The order of the levels of a potential that changes its power

In the continuum in three dimensions, H = −∇² + V(r) (ħ = 1, mass ½), with V(r) = 4r²/√(1 + r²). A level's label starts with its number of radial nodes plus one. In what order do the lowest levels come, and how short a proof does each step have?

Bounds are rounded outwards (lower ones down, upper ones up), and each staircase's heights away from the curve that it bounds, sometimes with an extra margin. Gaps between levels come from the printed numbers.

At a fixed energy ε, the reduced radial function obeys w″ = Qw, with Q = ℓ(ℓ + 1)/r² + (V − ε). By Sturm's theorem its zeros count the sector's levels below ε, and raising Q can only remove zeros. So a staircase above Q can prove that one level is below ε, and a staircase below Q that the next is above. The table lists consecutive levels from a validated integration, with the running number of states, not counting spin. It then gives the uncertified kinetic energy, the gap to the next level, between the middles of their intervals and relative to the lower one's kinetic energy, a separating ε, and the fewest steps found for the two staircases, with at most 60 each and round radii.

level | E between | states | ⟨T⟩ | gap | ε | steps
1s | 4.798 and 4.799 | 1 | 2.00 | 132% | 6 | 5 + 2
1p | 7.438 and 7.439 | 4 | 2.95 | 67% | 8.4 | 9 + 6
2s | 9.410 and 9.411 | 5 | 3.55 | 10% | 9.6 | 34 + 26
1d | 9.776 and 9.777 | 10 | 3.74 | 45% | 10.6 | 9 + 8
2p | 11.459 and 11.460 | 13 | 4.24 | 10% | 11.7 | 43 + 20
1f | 11.893 and 11.894 | 20 | 4.43 | 28% | 12.5 | 11 + 12
3s | 13.148 and 13.149 | 21 | 4.77 | 5.2% | – | none found
2d | 13.395 and 13.396 | 26 | 4.89 | 9.2% | 13.7 | 32 + 26
1g | 13.846 and 13.847 | 35 | 5.05 | – | – | –

Three of these pairs of staircases are written out below. On a step of height ±k², let a be k times its length. Then y = w′/w becomes k(y + k tanh a)/(k + y tanh a) for +k², and k(y − k tan a)/(k + y tan a) for −k². w starts at zero, and the last step adds a zero if it's entered with y < −k. A wall is an infinitely high step, which starts w at zero or ends the count. Each row gives the radius where a step ends, its height (proved in interval arithmetic), a, the new y and the zeros so far. The proof itself uses unrounded a and y.

For 1p < 8.4, Q = 2/r² − 8.4 + 4r²/√(1 + r²), and a staircase above Q must give at least one zero:
r | height | a | y | zeros
0.275 | wall | – | ∞ | 0
0.51 | 18.34 | 1.006 | 5.603 | 0
0.74 | 0.22 | 0.1079 | 2.476 | 0
1.35 | −2.96 | 1.049 | −0.1484 | 0
1.6 | −2.19 | 0.3700 | −0.7515 | 0
1.9 | −1.12 | 0.3175 | −1.434 | 0
2.3 | 0.42 | 0.2592 | −2.892 | 0
3.5 | 5.23 | 2.744 | 2.455 | 1
∞ | wall | – | – | 1

For 2s > 8.4, Q = 4r²/√(1 + r²) − 8.4, and a staircase below Q must give at most one zero:
r | height | a | y | zeros
1.3 | −8.41 | 3.770 | 3.991 | 1
1.65 | −4.28 | 0.7241 | 0.7987 | 1
1.95 | −2.76 | 0.4984 | −0.08354 | 1
2.35 | −1.46 | 0.4833 | −0.7447 | 1
2.9 | 0.24 | 0.2694 | −1.026 | 1
∞ | 2.56 | – | k ≈ 1.600 | 1

For 1d < 10.6, Q = 6/r² − 10.6 + 4r²/√(1 + r²), and a staircase above Q must give at least one zero:
r | height | a | y | zeros
0.54 | wall | – | ∞ | 0
0.86 | 11.01 | 1.062 | 4.220 | 0
1.15 | −0.24 | 0.1421 | 1.859 | 0
1.75 | −2.56 | 0.9600 | −0.1603 | 0
2.05 | −1.8 | 0.4025 | −0.7706 | 0
2.4 | −0.69 | 0.2907 | −1.411 | 0
2.85 | 0.9 | 0.4269 | −2.565 | 0
4.1 | 5.7 | 2.984 | 2.755 | 1
∞ | wall | – | – | 1

For 2p > 10.6, Q = 2/r² − 10.6 + 4r²/√(1 + r²), and a staircase below Q must give at most one zero:
r | height | a | y | zeros
0.34 | 7.13 | 0.9079 | 3.708 | 0
0.55 | −2.93 | 0.3595 | 1.689 | 0
1.8 | −5.78 | 3.005 | 2.235 | 1
2.1 | −3.69 | 0.5763 | 0.5618 | 1
2.35 | −2.57 | 0.4008 | −0.1023 | 1
2.65 | −1.59 | 0.3783 | −0.6235 | 1
3.1 | −0.4 | 0.2846 | −1.136 | 1
∞ | 1.4 | – | k ≈ 1.183 | 1

For 1f < 12.5, Q = 12/r² − 12.5 + 4r²/√(1 + r²), and a staircase above Q must give at least one zero:
r | height | a | y | zeros
0.68 | wall | – | ∞ | 0
1 | 14.99 | 1.239 | 4.581 | 0
1.25 | 2.33 | 0.3816 | 2.455 | 0
1.5 | −0.91 | 0.2385 | 1.367 | 0
2.1 | −2.17 | 0.8839 | −0.2011 | 0
2.35 | −1.67 | 0.3231 | −0.6686 | 0
2.6 | −1.01 | 0.2512 | −1.117 | 0
2.9 | −0.1 | 0.09487 | −1.729 | 0
3.3 | 1.24 | 0.4454 | −3.599 | 0
4.4 | 5.29 | 2.530 | 2.437 | 1
∞ | wall | – | – | 1

For 3s > 12.5, Q = 4r²/√(1 + r²) − 12.5, and a staircase below Q must give at most two zeros:
r | height | a | y | zeros
0.44 | −12.6 | 1.562 | 0.03177 | 0
1.05 | −11.8 | 2.095 | 6.064 | 1
1.3 | −9.5 | 0.7706 | 1.056 | 1
1.55 | −8.4 | 0.7246 | −1.142 | 1
2.2 | −7.3 | 1.756 | 4.078 | 2
2.45 | −4.5 | 0.5303 | 1.332 | 2
2.7 | −3.5 | 0.4677 | 0.2849 | 2
2.95 | −2.4 | 0.3873 | −0.3228 | 2
3.2 | −1.4 | 0.2958 | −0.7454 | 2
3.5 | −0.3 | 0.1643 | −1.080 | 2
4 | 0.9 | 0.4743 | −1.329 | 2
∞ | 3 | – | k ≈ 1.732 | 2